Weighted Anderson clusters for the spin-5/2 Heisenberg chain

Each site n ∈ ℤ has a spin Sₙ of length 5/2 (ħ = 1), and

H = Σₙ Sₙ·Sₙ₊₁.

Bound the ground-state energy per site, e, by sharing each coupling among its copies in a finite cluster, equally and then optimally.

Gaps and percentage ranges come from the printed, rounded bounds, and the ranges are rounded outwards (lower ends down, upper ends up). A tiny safety margin can put a bound just below a level that is a round number.

If the translates of K add up to H, then e is at least K's lowest level. All bounds are verified and rounded outwards. On S₁…S₄, equal shares give

K = (1/3) (S₁·S₂ + S₂·S₃ + S₃·S₄).

The lowest sectors of K begin at −7.5875 for total spin 0 (6 multiplets), −7.429 for 1 (15), −7.089 for 2 (21) and −6.524 for 3 (24). So e ≥ −7.588.

The lowest multiplet has ⟨S₁·S₂⟩ = −7.95, ⟨S₂·S₃⟩ = −6.87 and ⟨S₃·S₄⟩ = −7.95. To first order, moving part of a positive coupling to a copy with a higher mean raises the level. Optimizing and rounding gives

K = 0.5 S₂·S₃ + 0.5 S₃·S₄.

The lowest sectors of K begin at −7.50000 for total spin 0, −7.50000 for 1, −7.50000 for 2, −7.50000 for 3, −7.50000 for 4 and −7.5 for 5. So e ≥ −7.50001. These shares leave S₁ out altogether. This cluster's −7.5 in the table below was confirmed in exact arithmetic.

Matrix-product states of bond dimension χ give e ≤ −6.977 (χ = 2), −7.134 (χ = 4), −7.178 (χ = 8), −7.188 (χ = 16) and −7.191 (χ = 32 to 48). The table has each cluster's lower bound with equal shares, that level's total spin, and the bound with optimized shares. A gap is the distance to −7.191 as a fraction of |e| ≈ 7.191.

cluster | states | equal shares | total spin | gap | optimized | gap | time
S₁S₂ | 36 | −8.75 | 0 | 22% | −8.75 | 22% | 0.01 s
S₁S₂S₃ | 216 | −7.5 | 5/2 | 4.3% | −7.5 | 4.3% | 0.01 s
S₁…S₄ | 1296 | −7.588 | 0 | 5.5% | −7.5 | 4.3% | 0.04 s
S₁…S₅ | 7776 | −7.372 | 5/2 | 2.5% | −7.323 | 1.8% | 0.07 s

So −7.323 ≤ e ≤ −7.191. The lower bound comes from the row S₁…S₅, whose shares are listed below.

On S₁…S₅, the rounded shares below, listed from left to right, prove e ≥ −7.323. At the optimum, some state of the lowest level gives all copies of a term one mean. The means are uncertified.

term | copies' means at equal shares | new shares | common mean at the optimum | trial state
Sₙ·Sₙ₊₁ | −7.68, −7.07, −7.07, −7.68 | 0.17, 0.33, 0.33, 0.17 | −7.323 | −7.192

The classical energy is −6.25, so fluctuations deepen it by 15.0 to 17.2%. Linear spin-wave theory gives −7.1585, above [−7.323, −7.191].